The mixture A₂BC in a one-dimensional trap, with Gaussian forces

Two bosons A of mass 6, one particle B of mass 2 and one particle C of mass 1 move in ℝ, each with p²/2m + ½mx² (ħ = ω = 1). A pair at distance r has V = 0 for AA, V = 2 exp(−r²/2.25) for AB, V = −1.5 exp(−r²/2.25) for AC and V = −0.5 exp(−r²/2.25) for BC. E is the ground-state energy.

Bounds, including those on the pairs' levels, are rounded outwards (lower ones down, upper ones up); a tiny safety margin can shift even round values. The gap and percentages come from the printed numbers.

The total mass is 12 + 2 + 1 = 15. Post's identity makes H − 1/2 a sum of pair terms ½wp² + ½kr² + V, with k = mm′/15 and w = (m + m′)²/(15mm′). Bazley's projection certifies their levels.
pair | number | k | w | √(wk) | first order | level ≥
AA | 1 | 12/5 | 4/15 | 0.8000 | 0.4000 + 0 | 0.3999
AB | 2 | 4/5 | 16/45 | 0.5333 | 0.2667 + 1.7566 | 1.8573
AC | 2 | 2/5 | 49/90 | 0.46667 | 0.2333 − 1.2173 | −1.0475
BC | 1 | 2/15 | 3/10 | 0.2000 | 0.1000 − 0.3873 | −0.3098
So E ≥ 0.5 + 0.3999 + 2 × 1.8573 − 2 × 1.0475 − 0.3098 = 2.2097.

The internal kinetic energy of A₂ can be reshared, since any normalized mix of pᵢ − P/N, pⱼ − P′/N′ and two species' relative momentum is conjugate to r, with P and P′ their total momenta. A share s from N bosons of total mass M gives like pairs w = 4s/M, and n unlike pairs √w = Σ√(s(N − 1)²/Mn) + √((M + M′)²/15MM′n). A gives 0.761 (was 4/5) to AA, 0.035 (was 2/15) to AB and 0.204 (was 1/15) to AC (0.35 s to optimize).
pair | w, rounded down | √(wk) | first order | level ≥
AA | 0.761 × 1/3 ≥ 0.25366 | 0.7802 | 0.3901 + 0 | 0.3901
AB | [√(0.035 × 1/24) + √(49/180)]² ≥ 0.31352 | 0.5008 | 0.2504 + 1.7690 | 1.8489
AC | [√(0.204 × 1/24) + √(169/360)]² ≥ 0.60428 | 0.4916 | 0.2458 − 1.2063 | −1.0250
BC | 3/10 ≥ 0.30000 | 0.2000 | 0.1000 − 0.3873 | −0.3098
Now E ≥ 0.5 + 0.3901 + 2 × 1.8489 − 2 × 1.0250 − 0.3098 = 2.2281.

From above take exp(−½Σar²), with a = 2.5 for AA, 0.25 for AB, 0.72 for AC and 0.19 for BC. A pair has ⟨r²⟩ = (1/2)R and ⟨exp(−r²/2.25)⟩ = (1 + R/2.25)^(−1/2), where R is its resistance in a network of conductances a. Modes within A have stiffness 2 × 2.5 + 1 × 0.25 + 1 × 0.72 = 5.97. Energies are rounded up.
pair | R | (1/4)a(1/m + 1/m′) | (1/4)kR | ⟨V⟩ | all such pairs
AA | 2/5.97 ≈ 0.33501 | 0.2084 | 0.2011 | 0 | 0.4095
AB | (1/2)/5.97 + 1/0.66785 ≈ 1.5811 | 0.0417 | 0.3163 | 1.5328 | 3.7816
AC | (1/2)/5.97 + 1/1.5777 ≈ 0.7176 | 0.2100 | 0.0718 | −1.3061 | −2.0486
BC | 1/0.56113 ≈ 1.7821 | 0.0713 | 0.0595 | −0.3735 | −0.2427
With the centre of mass, E ≤ 2.3998.

So 2.2281 ≤ E ≤ 2.3998. The gap 0.1717 is 2.8% of the trial state's Σ|⟨V⟩| = 6.05, and resharing closed 10% of Post's. Gaussians of the unrounded widths overshoot the reshared levels by totals of 0.0003 for AA, 0.0996 for AB, 0.0024 for AC and 0.0379 for BC, leaving 0.0315 for the trial state's extra kinetic energy and rounding. Repulsion wins, as E is above the free 2.

Changing only AB gives:
V for AB | A's share to AB | Post | reshared | upper
−2 exp(−r²/2.25) | 0.26 | −4.587 | −4.570 | −4.566
exp(−r²/2.25) | 0.046 | 0.731 | 0.747 | 0.782
4 exp(−r²/2.25) | 0.23 | 3.856 | 3.870 | 5.171